An organic radical with 11 nuclei, in a field

An electron spin 1/2 has H = 70 Sᶻ + Σ A S·I (model values, MHz) with 4 × ¹⁴N (I = 1, A = 12), 1 × ¹⁹F (I = 1/2, A = 5) and 6 × ¹⁴N (I = 1, A = −15). Bound the lowest energy E at M = Sᶻ + Σ Iᶻ = −4, 0 and 5.

Bounds are rounded outwards (lower ones down, upper ones up), and the pieces' minima and the coefficients in Hψ/ψ are rounded down. Gains and percentages come from the printed bounds.

A star of bonds has no sign problem, so by Perron–Frobenius each group's total spin K is maximal in the lowest state, K = (4, 1/2, 6). Give each a piece A S·K + βSᶻ − μm, with m = Sᶻ + Kᶻ. These sum to H − μM if Σβ = 70 + 2μ, and then E ≥ μM + the sum of their minima. Their lower Breit–Rabi levels are −A/4 − μm − ½√(A²(K+½)² + 2Aβm + β²), or AK/2 ± β/2 − μm in the stretched states m = ±(K+½). With μ = 0, β = (55, 15, 0) gives E ≥ −54.384 − 9.156 − 45.000 = −108.54 at every M.

Barta's bound is E ≥ min Hψ/ψ for any ψ > 0, with the off-diagonal elements made negative. View a group as 2K qubits with n up, and take ψ = Π zⁿ. To the diagonal energy, flip-flops add −Σ|A|z(2K − n)/2 with the electron up, and −Σ|A|n/(2z) with it down.

M = −4. The basis state Sᶻ = −1/2, Kᶻ = (3, −1/2, −6) gives E ≤ −(70 + 12×3 − 5×1/2 + 15×6)/2 = −96.75. With μ = −4.48 the minima are:
  A = 12, β = 97.94, at m = 5/2: −3 + 11.2 − ½√(54² + 5876.4 + 97.94²) ≥ −59.595
  A = 5, β = 1.2, at m = −1 (stretched): 1.25 − 0.6 − 4.48 ≥ −3.830
  A = −15, β = −38.1, at m = −13/2 (stretched): −45 + 19.05 − 29.12 ≥ −55.070
So E ≥ −59.595 − 3.830 − 55.070 + 17.92 = −100.575. With z = (2.17, 0.399, 0.461), Hψ/ψ is at least:
  electron up, Σn = 6: −91.898 + 19.02n₁ + 3.497n₂ − 4.043n₃, least at (0, 0, 6): −116.156
  electron down, Σn = 7: −54.75 − 8.765n₁ − 8.766n₂ − 8.769n₃, least at (0, 0, 7): −116.133
So E ≥ −116.156 by Barta. Diagonalizing 28 states certifies [−100.5395, −100.5394], with ⟨Kᶻ⟩ ≈ (2.80, −0.47, −5.86).

M = 0. The basis state Sᶻ = −1/2, Kᶻ = (4, 1/2, −4) gives E ≤ −(70 + 12×4 + 5×1/2 + 15×4)/2 = −90.25. With μ = 3 the minima are:
  A = 12, β = 12, at m = 7/2: −3 − 10.5 − ½√(54² + 1008 + 12²) ≥ −45.391
  A = 5, β = 8, at m = 0: −1.25 − ½√(5² + 8²) ≥ −5.967
  A = −15, β = 56, at m = −9/2: 3.75 + 13.5 − ½√(97.5² + 7560 + 56²) ≥ −53.818
So E ≥ −45.391 − 5.967 − 53.818 = −105.176. With z = (1.67, 1.67, 1.67), Hψ/ψ is at least:
  electron up, Σn = 10: −179.885 + 16.02n₁ + 6.675n₂ + 5.025n₃, least at (0, 0, 10): −129.635
  electron down, Σn = 11: −54.75 − 9.593n₁ − 3.998n₂ + 3.008n₃, least at (8, 1, 2): −129.476
So E ≥ −129.635 by Barta. Diagonalizing 36 states certifies [−99.792, −99.791], with ⟨Kᶻ⟩ ≈ (3.78, 0.49, −3.83).

M = 5. The basis state Sᶻ = −1/2, Kᶻ = (4, 1/2, 1) gives E ≤ −(70 + 12×4 + 5×1/2 − 15×1)/2 = −52.75. With μ = 5.6 the minima are:
  A = 12, β = −14.8, at m = 7/2: −3 − 19.6 − ½√(54² − 1243.2 + 14.8²) ≥ −44.348
  A = 5, β = 4, at m = 0: −1.25 − ½√(5² + 4²) ≥ −4.452
  A = −15, β = 92, at m = 1/2: 3.75 − 2.8 − ½√(97.5² − 1380 + 92²) ≥ −63.452
So E ≥ −44.348 − 4.452 − 63.452 + 28 = −84.252. With z = (2, 6.2, 3.4), Hψ/ψ is at least:
  electron up, Σn = 15: −362.75 + 18n₁ + 18n₂ + 18n₃, least at (8, 1, 6): −92.75
  electron down, Σn = 16: −54.75 − 9n₁ − 2.904n₂ + 5.294n₃, least at (8, 1, 7): −92.596
So E ≥ −92.75 by Barta. Diagonalizing 24 states certifies [−76.601, −76.600], with ⟨Kᶻ⟩ ≈ (3.53, 0.48, 1.30).

Each bound's distance from the upper end of E's enclosure, relative to that end's gain below the basis state. The last two bounds optimize a log ψ that is quadratic in the n's:
M | gain | pieces | Barta | quadratic, lower | quadratic, upper
−4 | 3.7894 | 0.94% | 412% | −100.554 (0.39%) | −100.5382 (0.032%)
0 | 9.541 | 56% | 313% | −103.12 (35%) | −99.738 (0.56%)
5 | 23.85 | 32% | 68% | −79.02 (10%) | −76.573 (0.11%)